Exactly solvable pieces for the spin-2 Heisenberg model on a 1/4-depleted body-centred cubic lattice, J = (1/2, 1/2, 3/4, 1)

Spins 2 sit on an infinite body-centred cubic lattice with 1/4 of its sites removed. Its 3D cell has six sites (A, B1, B2, C, D1, D2), and B2(1,0,0) is B2 shifted by (1,0,0) cells. Each cell's 16 bonds form four symmetry classes:
class 1, J₁ = 1/2: B1–B2, B1–B2(1,0,0), B1–B2(0,−1,0), B1–B2(1,−1,0) (making sheets)
class 2, J₂ = 1/2: A–C, A–C(−1,0,0), A–C(0,1,0), A–C(−1,1,0) (making sheets)
class 3, J₃ = 3/4: B1–D2, B1–D2(1,0,0), B2–D1, B2–D1(1,0,0) (making chains)
class 4, J₄ = 1: A–D1(0,0,1), A–D1(1,0,1), A–D2, A–D2(1,0,0) (making one-dimensional strands)
H = Σ J Sᵢ·Sⱼ counts each bond once, with ħ = 1. Bound the ground-state energy per site, e.

Decimal bounds are rounded outwards (lower ones down, upper ones up). Gaps and percentages come from the printed numbers.

Let cₖ be the mean of ⟨S·S⟩ over class k. The classes have 2/3, 2/3, 2/3 and 2/3 bonds per site, so e = (1/3)c₁ + (1/3)c₂ + (1/2)c₃ + (2/3)c₄. An operator inequality on a small piece, averaged over its symmetry copies, constrains c₁, c₂, c₃ and c₄ in any state. Minimizing e under such constraints gives a lower bound. A piece's sites are numbered as listed, and a sum of spins shares its letter with its quantum number.

Single bonds allow −6 ≤ c₁, c₂, c₃, c₄ ≤ 4, so e ≥ −11, with the optimum c = (−6, −6, −6, −6).

Stars.
(a) On the four-arm star {D1, B2, A(0,0,−1), B2(−1,0,0), A(−1,0,−1)}, K = S₂+S₃+S₄+S₅ and T = S₁+K give S₁·K = (1/2)T(T+1) − (1/2)K(K+1) − 3, with minimum −18 at (K, T) = (8, 6) (next −16 at (7, 5), then −14 at (6, 4)). Its bonds 1–2, 1–4 (class 3) and 1–3, 1–5 (class 4) give 2c₃ + 2c₄ ≥ −18, which the last optimum's −24 violates.
(b) On the six-arm star {B1, B2, D2, B2(1,0,0), B2(0,−1,0), D2(1,0,0), B2(1,−1,0)}, K = S₂+…+S₇ and T = S₁+K give S₁·K = (1/2)T(T+1) − (1/2)K(K+1) − 3, with minimum −26 at (K, T) = (12, 10) (next −24 at (11, 9), then −22 at (10, 8)). Its bonds 1–2, 1–4, 1–5, 1–7 (class 1) and 1–3, 1–6 (class 3) give 4c₁ + 2c₃ ≥ −26, which the last optimum's −36 violates.
(c) On the eight-arm star {A, C, D2, C(−1,0,0), C(0,1,0), D1(0,0,1), D2(1,0,0), C(−1,1,0), D1(1,0,1)}, K = S₂+…+S₉ and T = S₁+K give S₁·K = (1/2)T(T+1) − (1/2)K(K+1) − 3, with minimum −34 at (K, T) = (16, 14) (next −32 at (15, 13), then −30 at (14, 12)). Its bonds 1–2, 1–4, 1–5, 1–8 (class 2) and 1–3, 1–6, 1–7, 1–9 (class 4) give 4c₂ + 4c₄ ≥ −34, which the last optimum's −48 violates.
By (a), (b) and (c), e = (1/6)(2c₃ + 2c₄) + (1/12)(4c₁ + 2c₃) + (1/12)(4c₂ + 4c₄) ≥ −3 − 13/6 − 17/6 = −8, now at c = (−17/4, −4, −9/2, −9/2).

Complete multipartite pieces.
(d) On the square {A, B1, D2, D2(1,0,0)} (opposite corners first), K = S₁+S₂, L = S₃+S₄ and T = K+L give K·L = (1/2)T(T+1) − (1/2)L(L+1) − (1/2)K(K+1), with minimum −20 at (K, L, T) = (4, 4, 0) (next −19 at (4, 4, 1)). Its bonds 2–3, 2–4 (class 3) and 1–3, 1–4 (class 4) give 2c₃ + 2c₄ ≥ −20, which the last optimum's −18 satisfies.
They gain nothing, as c = (−17/4, −4, −9/2, −9/2) still satisfies all 9 inequalities kept for these pieces. The others aren't listed here.

Trial states give upper bounds.
Put B2, C and D2 down and A, B1 and D1 up, reversing with each step along the third axis. Then 4 of 4, 4 of 4, 4 of 4 and 4 of 4 bonds are antiparallel, so c = (−4, −4, −4, −4) and e ≤ −22/3 < −7.3333.
On each antiparallel bond, with i up and j down, now apply exp(−2iθ SˣᵢSʸⱼ), and write s = sin θ, u = cos θ. These gates commute, and a partner of spin S shortens a site's mean spin by u^(2S). Summing 2S over a site's partners gives m = 32 (A), 24 (B1, B2) and 16 (C, D1, D2). With g = uᵐ⁻¹, a gated bond's ⟨S·S⟩ is multiplied by gᵢgⱼ + s(gᵢ + gⱼ):
  c₁ = −4u⁴⁶ − 8su²³
  c₂ = −4u⁴⁶ − 4su¹⁵ − 4su³¹
  c₃ = −4u³⁸ − 4su¹⁵ − 4su²³
  c₄ = −4u⁴⁶ − 4su¹⁵ − 4su³¹
At s = 0.04, c ≈ (−4.16952, −4.16953, −4.19531, −4.16953) and e ≤ −7.6570.

Each row keeps the pieces above it, except in the last column. Gaps run from the exact fractions above to the −7.6570 of the gated state, relative to its magnitude.
pieces added | inequalities kept for these pieces (the strongest for each left side) | e ≥ | gap | e ≥ from these and single bonds
single bonds | 8 | −11.0000 | 44% | −11.0000
stars | 16 | −8.0000 | 4.5% | −8.0000
complete multipartite pieces | 9 | −8.0000 | 4.5% | −8.6667
The last column also rests on:
  4c₁ + 2c₃ ≥ −28, from equal weights on the complete bipartite graph of 2 + 3 sites {B1, B1(1,0,0), B2(1,0,0), D2(1,0,0), B2(1,−1,0)}
  4c₂ + 4c₄ ≥ −36, from equal weights on the complete bipartite graph of 2 + 4 sites {A, A(1,0,0), C, C(0,1,0), D2(1,0,0), D1(1,0,1)}
  for complete multipartite pieces, e = (1/6)(2c₃ + 2c₄) + (1/12)(4c₁ + 2c₃) + (1/12)(4c₂ + 4c₄) ≥ −10/3 − 7/3 − 3 = −26/3
Of the inequalities kept in all rows together, 19 aren't printed above, as no bound in the table needs them.

So −8.0000 ≤ e ≤ −7.6570. The gated state leaves slack 1.2703 in (a), 0.9313 in (b) and 0.6438 in (c). Multiplied by 1/6, 1/12 and 1/12, that is 62%, 23% and 16% of the gap of 0.3430 (101% in all, owing to rounding). With e ≤ −7.6570, single bonds and the lettered inequalities force −5.515 ≤ c₁ ≤ −2.471; c₂ ≤ −1.471; c₃ ≤ −1.971; c₄ ≤ −2.235.

Varying J₂ alone also uses:
  4c₂ ≥ −18, from equal weights on the four-arm star {A, C, C(−1,0,0), C(0,1,0), C(−1,1,0)}
  4c₄ ≥ −18, from equal weights on the four-arm star {A, D2, D1(0,0,1), D2(1,0,0), D1(1,0,1)}
The bound is then a broken line:
J₂ | optimal c | e ≥
0 to 1/2 | (−17/4, −4, −9/2, −9/2) | −20/3 − (8/3)J₂
1/2 to 2 | (−4, −9/2, −5, −4) | −13/2 − 3J₂